A sum of squares for a multi-spin Ising model in a transverse field on an infinite comb

Each site has a spin ½ with Pauli matrices X, Y, Z, and a string is a product of these. H is the sum of h over all shifts of the site numbers by multiples of 2. Enclose the ground-state energy per cell, e₀, for
  (a) h = −Z₁Z₂Z₃ − 3Z₁Z₃Z₄ − Z₁Z₃Z₅ − 2X₁ − 2X₂
  (b) h = Z₁Z₂Z₃ + 2Z₁Z₃Z₄ + 2Z₁Z₃Z₅ − X₁ − 4X₂

Bounds are rounded outwards (lower ones down, upper ones up). Unless stated otherwise, percentages come from the rounded numbers as printed.

(a) Giving each term its own lowest eigenvalue, e₀ ≥ −9. The aim is to write the energy as a constant plus squares A†A, whose means cannot be negative. H is unchanged by shifts. Average the ground state over them, and write ≃ between operators that then have equal means. In A†A, two strings with real coefficients leave a cross term only if they commute, and a relative factor i reverses that. Take
  A₁ = 4 − 2Z₁Z₃Z₄ − 2Z₃Z₄Z₅ − X₃ − 2X₄ + Z₁Z₅
    A₁² = 30 − 20Z₁Z₃Z₄ − 20Z₃Z₄Z₅ − 8X₃ − 16X₄ + 16Z₁Z₅ + 4X₃X₄ − 2Z₁X₃Z₅ − 4Z₁X₄Z₅ ≃ 30 − 20Z₁Z₃Z₄ − 20Z₁Z₂Z₃ − 8X₁ − 16X₂ + 16Z₁Z₅ + 4X₁X₂ − 2Z₁X₃Z₅ − 4Z₁X₄Z₅
  A₂ = 8 − 4Z₁Z₃Z₄ − 3X₁ − X₃ − 2X₄ − 4Z₁Z₅
    A₂² = 110 − 64Z₁Z₃Z₄ − 48X₁ − 16X₃ − 32X₄ − 64Z₁Z₅ + 32Z₃Z₄Z₅ + 6X₁X₃ + 12X₁X₄ + 4X₃X₄ + 8Z₁X₃Z₅ + 16Z₁X₄Z₅ ≃ 110 − 64Z₁Z₃Z₄ − 64X₁ − 32X₂ − 64Z₁Z₅ + 32Z₁Z₂Z₃ + 6X₁X₃ + 12X₁X₄ + 4X₁X₂ + 8Z₁X₃Z₅ + 16Z₁X₄Z₅
  A₃ = X₁ − 8X₃ + 3X₄ + 2X₆ − 7iY₃Z₅Z₇
    A₃†A₃ = 127 − 16X₁X₃ + 6X₁X₄ + 4X₁X₆ − 48X₃X₄ − 32X₃X₆ − 112Z₃Z₅Z₇ + 12X₄X₆ ≃ 127 − 16X₁X₃ − 26X₁X₄ + 4X₁X₆ − 48X₁X₂ − 112Z₁Z₃Z₅ + 12X₂X₄
Let W = 20A₁² + 5A₂² + 2A₃†A₃, and compare it with the energy term by term:
operator | coefficient in W | in 240h
Z₁Z₂Z₃ | 20·(−20) + 5·32 = −240 | −240
Z₁Z₃Z₄ | 20·(−20) + 5·(−64) = −720 | −720
Z₁Z₃Z₅ | 2·(−112) = −224 | −240
X₁ | 20·(−8) + 5·(−64) = −480 | −480
X₂ | 20·(−16) + 5·(−32) = −480 | −480
Z₁Z₅ | 20·16 + 5·(−64) = 0 | 0
X₁X₂ | 20·4 + 5·4 + 2·(−48) = 4 | 0
Z₁X₃Z₅ | 20·(−2) + 5·8 = 0 | 0
Z₁X₄Z₅ | 20·(−4) + 5·16 = 0 | 0
X₁X₃ | 5·6 + 2·(−16) = −2 | 0
X₁X₄ | 5·12 + 2·(−26) = 8 | 0
X₁X₆ | 2·4 = 8 | 0
X₂X₄ | 2·12 = 24 | 0
1 | 20·30 + 5·110 + 2·127 = 1404 | 0
So 240h ≃ W − 1404 − 16Z₁Z₃Z₅ − 4X₁X₂ + 2X₁X₃ − 8X₁X₄ − 8X₁X₆ − 24X₂X₄. As ⟨W⟩ ≥ 0 and no string's mean exceeds 1 in size, e₀ ≥ (−1404 − 16 − 4 − 2 − 8 − 8 − 24)/240 = −733/120 ≥ −6.1084.

For an upper bound, take the state (unnormalized, with Z = 1 on ↑), repeated every two sites:
  7|↑↑⟩ + 2|↑↓⟩ + |↓↑⟩ on sites 1 and 4, with ⟨X₁⟩ = 7/27, ⟨Z₁⟩ = 26/27, ⟨X₄⟩ = 14/27, ⟨Z₄⟩ = 23/27, ⟨Z₁Z₄⟩ = 22/27
A term's mean is the product of its parts' means in the blocks. This gives ⟨h⟩ = −(26/27)·(23/27)·(26/27) − 3·(22/27)·(26/27) − (26/27)·(26/27)·(26/27) − 2·(7/27) − 2·(14/27) ≤ −5.5923.

Hence −6.1084 ≤ e₀ ≤ −5.5923, a gap of 9.2% of the trial energy's depth below the spectrum's mean (at 0). A ring of 12 sites gives −5.691 (uncertified). Of the unrounded lower bound's slack in that ring, in shares rounded to add up, the squares in turn hold 10%, 22%, 29%, and the leftover terms 39%.

(b) Term by term, e₀ ≥ −10. Average as before. Take
  A₁ = X₁ − 3X₃ + 3iY₃Z₅Z₇
    A₁†A₁ = 19 − 6X₁X₃ + 18Z₃Z₅Z₇ ≃ 19 − 6X₁X₃ + 18Z₁Z₃Z₅
  A₂ = 9Z₃Z₅Z₇ − 2iY₃Z₅Z₇ − 3iZ₃Y₅Z₇ + 8Z₁Z₇
    A₂†A₂ = 158 − 36X₃ − 54X₅ + 144Z₁Z₃Z₅ + 12X₃X₅ ≃ 158 − 90X₁ + 144Z₁Z₃Z₅ + 12X₁X₃
  A₃ = 5 + 2Z₁Z₃Z₄ + Z₃Z₄Z₅ − 4X₄
    A₃² = 46 + 20Z₁Z₃Z₄ + 10Z₃Z₄Z₅ − 40X₄ + 4Z₁Z₅ ≃ 46 + 20Z₁Z₃Z₄ + 10Z₁Z₂Z₃ − 40X₂ + 4Z₁Z₅
Let W = 2A₁†A₁ + A₂†A₂ + 9A₃²:
operator | in W | in 90h
Z₁Z₂Z₃ | 9·10 = 90 | 90
Z₁Z₃Z₄ | 9·20 = 180 | 180
Z₁Z₃Z₅ | 2·18 + 144 = 180 | 180
X₁ | −90 | −90
X₂ | 9·(−40) = −360 | −360
X₁X₃ | 2·(−6) + 12 = 0 | 0
Z₁Z₅ | 9·4 = 36 | 0
1 | 2·19 + 158 + 9·46 = 610 | 0
So 90h ≃ W − 610 − 36Z₁Z₅. Thus e₀ ≥ (−610 − 36)/90 = −323/45 ≥ −7.1778.

For an upper bound, take the state, repeated every two sites:
  |↓↑⟩ + 2|↓↓⟩ on sites 1 and 4, with ⟨X₁⟩ = 0, ⟨Z₁⟩ = −1, ⟨X₄⟩ = 4/5, ⟨Z₄⟩ = −3/5, ⟨Z₁Z₄⟩ = 3/5
This gives ⟨h⟩ = (−1)·(−3/5)·(−1) + 2·(3/5)·(−1) + 2·(−1)·(−1)·(−1) − 4·(4/5) = −7.

Hence −7.1778 ≤ e₀ ≤ −7, a gap of 2.5% of the trial energy's depth below the spectrum's mean (at 0). A ring of 12 sites gives −7.058. The squares hold 23%, 64%, 8%, and the leftover terms 5%.